Choosing N-representability conditions beyond P, Q and G: 6 electrons in 6 orbitals of the molecule C=[SiH]C=[SiH2] with its H5–C1–Si2–C3 dihedral at 95°

The molecule C₂H₆Si₂ (SMILES C=[SiH]C=[SiH2], with its heavy atoms numbered from the left), turned about its C1–Si2 bond so that the dihedral H5–C1–Si2–C3 is 95° (from 180°). Bond lengths in Å: C1–Si2, C3–Si4 1.76; Si2–H7 1.46. We keep 6 electrons in 6 localized RHF/6-31G orbitals, and freeze the other 40. Filled in the mean field: 1 = σ(Si2–H7), 2 = π(C3–Si4), 3 = π(C1–Si2). Empty: 4 = π*(C3–Si4), 5 = p(Si2), 6 = σ*(Si2–H7).

H = Σ h_pq E_pq + ½ Σ (pq|rs)(E_pq E_rs − δ_qr E_ps), where E_pq = a_p†a_q + b_p†b_q, and a and b annihilate up and down electrons. Our bounds are for this finite model, defined by these rounded integrals, with h_pq = h_qp, (pq|rs) = (qp|rs) = (rs|pq) and all others zero. Repulsion integrals under 6 were replaced by their mean field. All energies are in millihartree.
h11 = −1984, h22 = −1431, h33 = −1426, h44 = −1099, h55 = −1452, h66 = −1301, h12 = 1, h13 = −28, h15 = −9, h16 = −15, h23 = −24, h24 = −174, h25 = −72, h34 = 9, h35 = −13, h36 = −30, h45 = −20, h46 = −1, h56 = 2
(11|11) = 572, (11|22) = 199, (11|33) = 217, (11|44) = 170, (11|55) = 312, (11|66) = 494, (22|22) = 360, (22|33) = 158, (22|44) = 336, (22|55) = 244, (22|66) = 211, (33|33) = 437, (33|44) = 135, (33|55) = 254, (33|66) = 251, (44|44) = 359, (44|55) = 205, (44|66) = 179, (55|55) = 348, (55|66) = 316, (66|66) = 468
(15|15) = 26, (16|16) = 118, (24|24) = 96, (25|25) = 34, (35|35) = 9, (36|36) = 24, (45|45) = 16, (56|56) = 24
(11|13) = −14, (11|15) = 9, (11|16) = −77, (11|23) = 8, (11|24) = 25, (11|25) = 37, (11|35) = 11, (11|36) = 39, (11|56) = −17, (22|16) = 22, (22|24) = 68, (22|25) = −48, (22|34) = 6, (22|35) = 9, (22|36) = 8, (22|45) = −32, (33|13) = 12, (33|16) = 24, (33|24) = 28, (33|25) = 26, (33|34) = −21, (33|35) = −27, (33|36) = −49, (33|56) = 7, (44|16) = 14, (44|23) = −7, (44|24) = 22, (44|25) = −54, (44|34) = 10, (44|35) = 7, (44|36) = 6, (44|45) = −20, (55|13) = 6, (55|16) = 43, (55|23) = 8, (55|24) = 52, (55|25) = 32, (55|35) = 11, (55|36) = 10, (55|45) = −12, (66|13) = −9, (66|15) = 9, (66|16) = −64, (66|23) = 8, (66|24) = 36, (66|25) = 34, (66|35) = 7, (66|36) = 29, (66|45) = −6, (66|56) = −11
(12|15) = 7, (12|56) = 6, (13|16) = 16, (15|16) = −9, (15|26) = 6, (15|56) = 21, (16|24) = 11, (16|25) = 7, (16|36) = −11, (16|56) = 9, (24|25) = −14, (24|45) = −35, (25|45) = 13, (26|56) = 6, (35|36) = 9

How cheaply can we bound the energy E of the lowest singlet to within 1.5? The variational 2-RDM (two-electron reduced density matrix) lower bound, or bootstrap, is a semidefinite program. Its unknowns are the one- and two-body moments (expectation values), and it minimizes ⟨H⟩ under conditions that the true state meets. The moments that it finds, the minimizer, need not be those of any state. They can be taken real, and averaged over spin rotations. We start with the sum rules ⟨N⟩ = 6, ⟨E_pq N⟩ = 6⟨E_pq⟩ and ⟨S²⟩ = 0, and with ⟨O†O⟩ ≥ 0 for every O that removes two electrons (the P condition), adds two (Q) or moves one (G). At each step we try further conditions, going on to larger ones, up to a limit, if none gains much. We shortlist them by their results, and from that list keep the cheapest that meets the target, or else the cheapest that gains at least nine tenths as much as the best.

For orbital 1, say, α1 = a1†a1, β1 = b1†b1, α1′ = 1 − α1, n1 = E11, m1 = 2 − n1, S1 is its spin, and z1, s1 and d1 project on zero, single and double occupation. A configuration lists the number of electrons in each orbital. The upper bound comes from a truncated configuration-interaction (CI) trial state, here CISD (up to two electrons moved from 222000), at −6050.04. Its main configurations, with their weights rounded down, are 222000 94.6%, 202200 3.8%, 022002 0.63%, 212100 0.17%, 221010 0.12%, 202020 0.12%. We build several such states with the help of full CI, which is affordable here, and pick one with a small error. Full CI also guides the search, by showing how much is left to gain. Numbers are computed in floating point unless they are called proved. Proved bounds are rounded outwards. Unproved energies and gains can be off by 1 in their last digit, as we round them so that they add up. Working uses the printed numbers, an expectation value given without working uses the unrounded moments, and a 0 may be a small number rounded.

Step 1. P, Q and G give −6056.36, which leaves a gap of 6.32. We show a few of the moments, rounded, in units of 10⁻⁴. We mostly pick ones that differ a lot from the trial state's, or that a test below depends on.
moment | meaning | trial state | minimizer
m3 | holes in π(C1–Si2) | 53 | 1011
n5 | electrons in p(Si2) | 74 | 775
m1n6 | holes in σ(Si2–H7) times electrons in σ*(Si2–H7) | 268 | 423
m2n4 | holes in π(C3–Si4) times electrons in π*(C3–Si4) | 1588 | 1898
m2n5 | holes in π(C3–Si4) times electrons in p(Si2) | 60 | 790
m3n6 | holes in π(C1–Si2) times electrons in σ*(Si2–H7) | 27 | 353
E52 | an electron from π(C3–Si4) to p(Si2) | −294 | 111
Against the trial state, the minimizer changes the terms of H that move no electrons by +21.6. Among the others, it saves most on moving an electron from π(C3–Si4) to p(Si2) (−5.0), then an electron from π*(C3–Si4) to p(Si2) (−4.3), then a pair from σ(Si2–H7) to σ*(Si2–H7) (−3.3).
With K = n4 + n5 + n6 electrons excited, ⟨K(K − 1)⟩/⟨K⟩ would be 1 for double excitations alone. It is 0.96 in the trial state and 1.71 in the minimizer, whose excitations come in larger bunches.

To find the numbered tests, we scan thousands of simple inequalities at the minimizer, and pick a few that it breaks, favouring short ones with a large estimated gain. For contrast, we sometimes add one that it meets.

(1) X = n4 − m2, the electrons in π(C3–Si4) and π*(C3–Si4) less 2, takes integer values, so X² ≥ X.
⟨X⟩ = ⟨n4 − m2⟩ = 1244 − 1006 = 238
⟨X²⟩ = ⟨m2 + n4 + 2 z2 + 2 d4 − 2 m2n4⟩ = 1006 + 1244 + 2(476) + 2(441) − 2(1898) = 288
⟨½X(X − 1)⟩ = ½(288) − ½(238) = 25, so it holds. The trial state gives 46.

Erdahl's T1 condition is ⟨O†O + OO†⟩ ≥ 0 for any sum O of products of three annihilators. The three-body terms cancel.
(2) This tests the amplitude for moving a pair from π*(C3–Si4) to p(Si2) with the T1 operators u = a2a4b4, v = a2b2a4 and w = a2a5b5, writing (u,v) for ⟨u†v + vu†⟩.
(u,u) = ⟨α2α4β4 + α2′α4′β4′⟩ = ⟨½ m2 + d4 − ½ m2n4⟩ = ½(1006) + 441 − ½(1898) = −5, which is already impossible
(v,v) = ⟨α2β2α4 + α2′β2′α4′⟩ = ⟨½ n4 + z2 − ½ m2n4⟩ = ½(1244) + 476 − ½(1898) = 149
(w,w) = ⟨α2α5β5 + α2′α5′β5′⟩ = ⟨½ m2 + d5 − ½ m2n5⟩ = ½(1006) + 147 − ½(790) = 255
(u,v) = ⟨b4†b2α2′ − b4†b2α4⟩ = ⟨−½ E42n4 + ½ E42m2⟩ = −½(193) + ½(115) = −39
(u,w) = ⟨a5†b5†b4a4⟩ = ⟨½ E54²⟩ = ½(259) = 129.5
(v,w) = ⟨−a5†b5†b2a4⟩ = ⟨−½ E52E54⟩ = −½(−30) = 15
For O = 3u + v − w, (O,O) = 9(−5) + 149 + 255 + 6(−39) − 6(129.5) − 2(15) = −682, which is impossible. The trial state gives 169.

(3) An odd number of electrons in σ(Si2–H7), π(C1–Si2) and σ*(Si2–H7) leaves a net spin. With Y = m1 + m3 − n6 − 1 and T = S1 + S3 + S6, Y + 2Tz is odd, so its square is at least 1, and averaging over rotations gives 3Y² + 4T² ≥ 3.
⟨Y²⟩ = ⟨1 − m1 − m3 + 3 n6 + 2 z1 + 2 z3 + 2 d6 + 2 m1m3 − 2 m1n6 − 2 m3n6⟩ = 10000 − 223 − 1011 + 3(221) + 2(106) + 2(113) + 2(107) + 2(293) − 2(423) − 2(353) = 9115
⟨T²⟩ = ⟨¾ s1 + ¾ s3 + ¾ s6 + 2 S1·S3 + 2 S1·S6 + 2 S3·S6⟩ = ¾(10) + ¾(784) + ¾(7) + 2(−20) + 2(0) + 2(−4) ≈ 553
⟨3Y² + 4T² − 3⟩ = 3(9115) + 4(553) − 30000 = −443, which is impossible. The trial state gives 13.3.

T2 is like T1, but for products of a creator followed by two annihilators. T2′ extends T2 by letting each of its two squares add its own single annihilators, on any of the same orbitals, to O. Braces limit O to some orbitals. Three sets in braces give the orbitals for each of O's three factors. Doublet or quartet limits O to that spin. We can ask that a few orbitals have a positive reduced density matrix, with only the electron numbers and spins that the other orbitals can complete. Its higher moments are new unknowns, shared with any other condition on those orbitals.
A condition's cost is its number of Lagrange multipliers: one for an equation or inequality, and r(r + 1)/2 for each spin block with r rows, which makes 2034 for P, Q and G. Its least eigenvalue is that of its matrix at the current minimizer, in the moments' units, with a row for each distinct product of operators. Its gain is the rise in the bound when we add it and solve again. A density matrix has a row for each allowed state. Higher moments are chosen to make the least eigenvalue as large as possible, even where kept conditions share them.
To search for good orbitals for a type of condition, we estimate the gains of many choices, solve with up to three of the most promising, and list the best. Other candidates may just take the orbitals of a numbered test. In all we solve with 17 conditions, and list 8.
condition | cost | least eigenvalue | gain
(3) alone | 1 | – | 0.14
T1 on {2,4,5} | 37 | −85 | 1.63
quartet T2 on {2,4,5} | 45 | −75 | 0.86
quartet T2 on {2,3,4,5}†{2,5}{4,5} | 78 | −77 | 1.28
T2′ on {3,5}†{2}{4} | 81 | −51 | 0.14
density matrix of {1,3,6} | 105 | −5.5 | 2.08
density matrix of {2,4,5} | 105 | −12 | 2.32
(2) for every choice of orbitals | 120 | – | 0.75
We keep the density matrix of {2,4,5}, and the gap falls to 4.00.

Step 2.
moment | meaning | trial state | minimizer
d6 | σ*(Si2–H7) doubly occupied | 70 | 98
m3 | holes in π(C1–Si2) | 53 | 506
n5 | electrons in p(Si2) | 74 | 417
m1m3 | holes in σ(Si2–H7) times holes in π(C1–Si2) | 3 | 254
E54 | an electron from π*(C3–Si4) to p(Si2) | −7 | 173
⟨K(K − 1)⟩/⟨K⟩ is 1.44, against 0.96 in the trial state.

(4) W = S5·S6 − S3·S6 vanishes unless σ*(Si2–H7) has an unpaired electron. If only orbital 5 has one too, W ≥ −¾, and if only 3 has, W ≥ −¼. If both have, W is 0 in the quartet and ±½√3 in the doublets. So, rounding down, W ≥ −⅞ s6.
⟨⅞ s6 + S5·S6 − S3·S6⟩ = ⅞(6) + (−11) − 7 = −12.75, which is impossible. The trial state gives 3.9.

(5) An orbital that is empty or doubly occupied acts as a spin ½ (Anderson's pseudospin), which adding a pair flips. W = ¼[(n1 − 1)(n3 − 1) + (E13² + E31²)] is a product of the pseudospins of σ(Si2–H7) and π(C1–Si2). It is ¼ or −¾ if neither is singly occupied, and otherwise 0. So W ≤ ¼(1 − s3).
⟨¼(1 − s3) − W⟩ = ⟨¼ m1 + ½ z3 − ¼ m1m3 − ½ E31²⟩ = ¼(200) + ½(68) − ¼(254) − ½(73) = −16, which is impossible. The trial state gives 24.9. Mixing in 16/40.9 ≈ 39% of the trial state would repair it, so alone it can close at most that much of the gap.

We solve with 18 conditions, and list 10.
condition | cost | least eigenvalue | gain
(5) alone | 1 | – | 0.04
(5) for every choice of orbitals | 30 | – | 0.06
quartet T2 on {1,3,6} | 45 | −19 | 0.22
quartet T2 on {1,2,5,6}†{1,6}{5,6} | 78 | −28 | 0.65
density matrix of {1,3,6} | 105 | −5.4 | 1.23
density matrix of {3,5,6} | 105 | −3.2 | 0.53
(4) for every choice of orbitals | 120 | – | 0.02
T1 on {1,3,5,6} | 220 | −38 | 1.23
T2′ on {3,6}†{1,3}{1,3,6} | 274 | −48 | 0.63
T1 on {1,3}{1,6}{2,3,5,6} | 281 | −50 | 1.25
We keep the density matrix of {1,3,6}, and the gap falls to 2.77.

Step 3.
moment | meaning | trial state | minimizer
d6 | σ*(Si2–H7) doubly occupied | 70 | 90
m3 | holes in π(C1–Si2) | 53 | 326
n5 | electrons in p(Si2) | 74 | 275
S5·S6 | spin correlation of p(Si2) and σ*(Si2–H7) | −5 | −15
E61² | a pair from σ(Si2–H7) to σ*(Si2–H7) | −1555 | −1697
⟨K(K − 1)⟩/⟨K⟩ is 1.31, against 0.96 in the trial state.

(6) The spin of σ*(Si2–H7) can't pair fully with π(C1–Si2) and p(Si2) at once. They have spin j ≤ 1, and its product with a spin ½ is at least −(j + 1)/2. So S6·(S3 + S5) ≥ −s6.
⟨s6 + S3·S6 + S5·S6⟩ = 10 + (−2) + (−15) = −7, which is impossible. The trial state gives 4.3.

We solve with 17 conditions, and list 7.
condition | cost | least eigenvalue | gain
T1 on {1,5,6} | 37 | −6.3 | 0.09
quartet T2 on {3,5,6} | 45 | −11 | 0.16
T2 on {5,6}†{6}{1,2} | 46 | −21 | 0.27
(6) for every choice of orbitals | 60 | – | 0.03
quartet T2 on {1,5,6}†{1,6}{2,3,6} | 120 | −23 | 0.48
T1 on {1,3}{1,2,3}{3,5,6} | 259 | −38 | 0.28
T1 on {1,3}{1,6}{2,3,5,6} | 281 | −36 | 0.47
We keep quartet T2 on {1,5,6}†{1,6}{2,3,6}, and the gap falls to 2.29.

Step 4.
moment | meaning | trial state | minimizer
m3 | holes in π(C1–Si2) | 53 | 274
n5 | electrons in p(Si2) | 74 | 235
m1n6 | holes in σ(Si2–H7) times electrons in σ*(Si2–H7) | 268 | 332
n4n6 | electrons in π*(C3–Si4) times electrons in σ*(Si2–H7) | 2 | 155
E61² | a pair from σ(Si2–H7) to σ*(Si2–H7) | −1555 | −1685
Against the trial state, the minimizer changes the terms of H that move no electrons by +7.93. Among the others, it saves most on moving a pair from σ(Si2–H7) to σ*(Si2–H7) (−1.54), then a pair from π(C3–Si4) to π*(C3–Si4) (−1.39), then an electron from π*(C3–Si4) to p(Si2) (−1.38).
⟨K(K − 1)⟩/⟨K⟩ is 1.30, against 0.96 in the trial state.

(7) This tests the amplitude for moving a pair from π*(C3–Si4) to σ*(Si2–H7) with the T2 operators u = b4†a1b6 and v = a6†a1a4.
(u,u) = ⟨α1β4′β6 + α1′β4β6′⟩ = ⟨½ n6 + ¼ m1n4 − ¼ m1n6 − ¼ n4n6 + ⅓ S1·S4 − ⅓ S1·S6 − ⅓ S4·S6⟩ = ½(187) + ¼(75) − ¼(332) − ¼(155) + ⅓(−6) − ⅓(0) − ⅓(2) ≈ −12.2, which is already impossible
(v,v) = ⟨α1α4α6′ + α1′α4′α6⟩ = ⟨½ n4 − ¼ m1n4 + ¼ m1n6 − ¼ n4n6 + ⅓ S1·S4 − ⅓ S1·S6 − ⅓ S4·S6⟩ = ½(972) − ¼(75) + ¼(332) − ¼(155) + ⅓(−6) − ⅓(0) − ⅓(2) ≈ 509
(u,v) = ⟨a6†b6†b4a4⟩ = ⟨½ E64²⟩ = ½(−84) = −42
For O = 11u + v, (O,O) = 121(−12.2) + 509 + 22(−42) ≈ −1891, which is impossible. The trial state gives 1525.

We solve with 21 conditions, and list 10.
condition | cost | least eigenvalue | gain
(7) with any coefficients | 3 | −16 | 0.02
quartet T2 on {3,5,6} | 45 | −7.2 | 0.07
T2 on {4,6}†{1}{4,6} | 46 | −17 | 0.03
T1 on {6}{1,3}{2,3,5} | 81 | −16 | 0.06
T1 on {1,3,5,6} | 220 | −13 | 0.25
T2′ on {4,5,6}†{6}{1,2} | 274 | −14 | 0.11
T1 on {1,3}{1,6}{2,3,5,6} | 281 | −23 | 0.24
quartet T2 on {1,3,5,6} | 300 | −11 | 0.14
density matrices of {1,4,6}, {1,5,6} and {3,5,6} | 315 | −1.5 | 0.51
T2 on {1,4,5,6}†{1,2}{5,6} | 664 | −18 | 0.18
We keep the density matrices of {1,4,6}, {1,5,6} and {3,5,6}, and the gap falls to 1.78.

Step 5.
moment | meaning | trial state | minimizer
m3 | holes in π(C1–Si2) | 53 | 241
n5 | electrons in p(Si2) | 74 | 211
m1n6 | holes in σ(Si2–H7) times electrons in σ*(Si2–H7) | 268 | 310
m2n6 | holes in π(C3–Si4) times electrons in σ*(Si2–H7) | 4 | 104
E42² | a pair from π(C3–Si4) to π*(C3–Si4) | −3839 | −3995
⟨K(K − 1)⟩/⟨K⟩ is 1.11, against 0.96 in the trial state.

(8) This tests the amplitude for moving an electron from p(Si2) to σ*(Si2–H7) with the T1 operators u = a1b2a6, v = a1b5a6 and w = a1b2a5.
(u,u) = ⟨α1β2α6 + α1′β2′α6′⟩ = ⟨½ n6 + ¼ m1m2 − ¼ m1n6 − ¼ m2n6 − ⅓ S1·S2 + ⅓ S1·S6 − ⅓ S2·S6⟩ = 1
(v,v) = ⟨α1β5α6 + α1′β5′α6′⟩ = ⟨½ m1 − ¼ m1n5 − ¼ m1n6 + ¼ n5n6 − ⅓ S1·S5 + ⅓ S1·S6 − ⅓ S5·S6⟩ = 9
(w,w) = ⟨α1β2α5 + α1′β2′α5′⟩ = ⟨½ n5 + ¼ m1m2 − ¼ m1n5 − ¼ m2n5 − ⅓ S1·S2 + ⅓ S1·S5 − ⅓ S2·S5⟩ = 81
(u,v) = ⟨−b5†b2α1′ + b5†b2α6⟩ = ⟨−⅓ E52m1 + ⅓ E52n6 + ⅙ E51E12 + ⅙ E62E56⟩ = −6
(u,w) = ⟨a6†a5 − a6†a5α1′ − a6†a5β2′⟩ = ⟨½ E65 − ⅙ E65m1 − ⅓ E65m2 − ⅙ E61E15 + ⅙ E62E25⟩ = 17
(v,w) = ⟨a6†b5†b2a5⟩ = ⟨⅙ E62n5 + ⅓ E52E65⟩ = −1
For O = 5u + 2v − w, (O,O) = 25(1) + 4(9) + 81 + 20(−6) − 10(17) − 4(−1) = −144, which is impossible. The trial state gives 163.

We solve with 23 conditions, and list 11.
condition | cost | least eigenvalue | gain
(8) with any coefficients | 6 | −4.5 | 0.01
density matrices of {2,3,4} and {2,5,6} | 210 | −0.86 | 0.08
T1 on {2,3,4,5} | 220 | −17 | 0.08
quartet T2 on {2,3,4,5} | 300 | −13 | 0.08
quartet T2 on {2,3,4}†{1,3,4,5}{2,3,4,5} | 465 | −13 | 0.06
T1 on {2,3}{2,4,5,6}{3,4,5,6} | 573 | −18 | 0.10
density matrix of {2,3,4,5} | 860 | −0.56 | 0.15
T1 on {1,2,3,5,6} | 875 | −17 | 0.16
T2 on {2,3,4,5}†{2,4}{2,3,4,5} | 1386 | −13 | 0.08
all of T1 | 2695 | −22 | 0.34
T2 on {1,2,3,4,6}†{2,4}{2,3,4,5,6} | 3870 | −21 | 0.12
We keep all of T1, and the gap falls to 1.44.

These five additions cost 3340, and meet the target. Leaving out each addition in turn would lose 0.08, 0.04, 0.02, 0.06 and 0.34. For comparison, P, Q and G would leave 1.69 with all of T1 at a cost of 2695, or 1.07 with all of T2′ at a cost of 30201.

For the conditions that we kept, the Lagrange multipliers write H as a constant plus terms with nonnegative expectation values (a sum-of-squares certificate, too long to print). Rounding them and the trial state, checking in exact arithmetic and rounding the result outwards proves −6051.49 ≤ E ≤ −6050.04.
Evaluating the certificate in the trial state shows where the remaining gap is, rounded so as to add up: 0.16 in P, 0.04 in Q, 0.66 in G, 0.10 in the density matrix of {2,4,5}, 0.07 in the density matrix of {1,3,6}, 0.03 in quartet T2 on {1,5,6}†{1,6}{2,3,6}, 0.12 in the density matrices of {1,4,6}, {1,5,6} and {3,5,6} and 0.26 in all of T1. Full CI gives −6051.08, so 1.04 of the gap is the trial state's own error.